Weighted Anderson clusters for the spin-(½, 3/2) Heisenberg sawtooth chain

Each cell n ∈ ℤ has spins aₙ and bₙ of lengths ½ and 3/2 (ħ = 1), and

H = Σₙ [aₙ·bₙ + bₙ·aₙ₊₁ + aₙ·aₙ₊₁].

Bound the ground-state energy per cell, e, by sharing each coupling among its copies in a finite cluster, equally and then optimally.

Gaps come from the printed, rounded bounds.

If the translates of K add up to H, then e is at least K's lowest level. All bounds are verified and rounded outwards. On the consecutive sites a₁, b₁, a₂, equal shares give

K = a₁·b₁ + b₁·a₂ + a₁·a₂.

The sectors of K begin at −2.25 for total spin ½ (1 multiplet), −0.75 for 3/2 (2) and 1.75 for 5/2 (1). So e ≥ −2.25.

On the consecutive sites a₁, b₁, a₂, b₂ (written a₁…b₂), equal shares give

K = (1/2) (a₁·b₁ + a₂·b₂) + b₁·a₂ + a₁·a₂.

For total spin 2, with a₁ + b₁ and a₁ + b₁ + a₂ of lengths (1, ½), (1, 3/2), (2, 3/2) or (2, 5/2), the matrix is [[−7/4, 1/2, 0, 0], [1/2, −1/4, 0, 0], [0, 0, −21/20, √21/10], [0, 0, √21/10, 21/20]]. The sectors of K begin at −0.75 for total spin 0 (2 multiplets), −1.559 for 1 (4), −(4 + √13)/4 ≈ −1.9014 for 2 (4), −1.436 for 3 (3) and 1.75 for 4 (1). So e ≥ −1.902.

The lowest multiplet has ⟨a₁·b₁⟩ = −1.25 and ⟨a₂·b₂⟩ = −0.80. To first order, moving part of a positive coupling to a copy with a higher mean raises the level. Optimizing and rounding gives

K = 0.26 a₁·b₁ + 0.74 a₂·b₂ + b₁·a₂ + a₁·a₂.

For total spin 3, with a₁ + b₁ and a₁ + b₁ + a₂ of lengths (1, 3/2), (2, 3/2) or (2, 5/2), the matrix is [[73/100, 0, 0], [0, −819/500, 37√6/125], [0, 37√6/125, 579/500]]. The sectors of K begin at −0.75 for total spin 0, −1.368 for 1, −1.814 for 2, −1.815 for 3 and 1.75 for 4. So e ≥ −1.815. This cluster's −1.814 in the table below uses the shares before rounding.

Matrix-product states of bond dimension χ give e ≤ −1.7801 (χ = 2), −1.78344 (χ = 4) and −1.78353 (χ = 8 to 48). For 8 of the 13 clusters tried, picked by their results, the table has the lower bound with equal shares, that level's total spin, and the bound with optimized shares. A gap is the distance to −1.78353 as a fraction of |e| ≈ 1.78353.

cluster | spins | states | equal shares | total spin | gap | optimized | gap | time
a₁b₁a₂ | 3 | 16 | −2.25 | ½ | 26% | −2.25 | 26% | 0.01 s
a₁…b₂ | 4 | 64 | −1.902 | 2 | 6.6% | −1.814 | 1.7% | 0.03 s
a₁…a₃ | 5 | 128 | −2 | 3/2 | 12% | −1.7864 | 0.16% | 0.03 s
a₁…b₃ | 6 | 512 | −1.877 | 3 | 5.2% | −1.7855 | 0.11% | 0.2 s
a₁…a₄ | 7 | 1024 | −1.928 | 5/2 | 8.1% | −1.78421 | 0.038% | 0.2 s
a₁…b₄ | 8 | 4096 | −1.853 | 4 | 3.9% | −1.78419 | 0.037% | 2 s
a₁…a₅ | 9 | 8192 | −1.892 | 7/2 | 6.1% | −1.78395 | 0.024% | 3 s
b₁…b₅ | 9 | 16384 | −1.802 | 11/2 | 1.0% | −1.78419 | 0.037% | 27 s

So −1.78395 ≤ e ≤ −1.78353. The lower bound comes from the row a₁…a₅, by a separate certificate that is not printed. Optimized, a₁…a₃ already beats the −1.802 of nine spins with equal shares. On a₁…a₄ optimizing gains 0.14379. With the rest kept equal, reweighting aₙ·bₙ alone recovers 39% of the unrounded gain; bₙ·aₙ₊₁ alone, 39%; aₙ·aₙ₊₁ alone, 1% (separate gains need not add up).

On a₁…a₅, the rounded shares below, listed from left to right, prove e ≥ −1.78414. This cluster's −1.78395 in the table above uses the shares before rounding. At the optimum, some state of the lowest level gives all copies of a term one mean. The means are uncertified.

term | copies' means at equal shares | new shares | common mean at the optimum | trial state
aₙ·bₙ | −1.25, −0.96, −0.97, −0.95 | 0.04, 0.3, 0.41, 0.25 | −0.976 | −0.975
bₙ·aₙ₊₁ | −0.95, −0.97, −0.96, −1.25 | 0.25, 0.41, 0.3, 0.04 | −0.975 | −0.975
aₙ·aₙ₊₁ | 0.19, 0.16, 0.16, 0.19 | 0.16, 0.34, 0.34, 0.16 | 0.167 | 0.166

Periodic rings have the uncertified energies per cell −1.7828 for 3 cells (above [−1.78395, −1.78353]), −1.7836 for 4 (inside) and −1.783544 for 5 (inside).

With coupling J on aₙ·aₙ₊₁, the cluster a₁…b₂ has these rounded best shares. The upper bounds use χ ≤ 16.

J | equal-share bound | shares of aₙ·bₙ | e ≥ | e ≤
0.25 | −2.076 | 0.1, 0.9 | −1.947 | −1.918
0.5 | −2.016 | 0.15, 0.85 | −1.895 | −1.871
1.5 | −1.807 | 0.41, 0.59 | −1.783 | −1.707
2 | −1.909 | 0.625, 0.375 | −1.811 | −1.650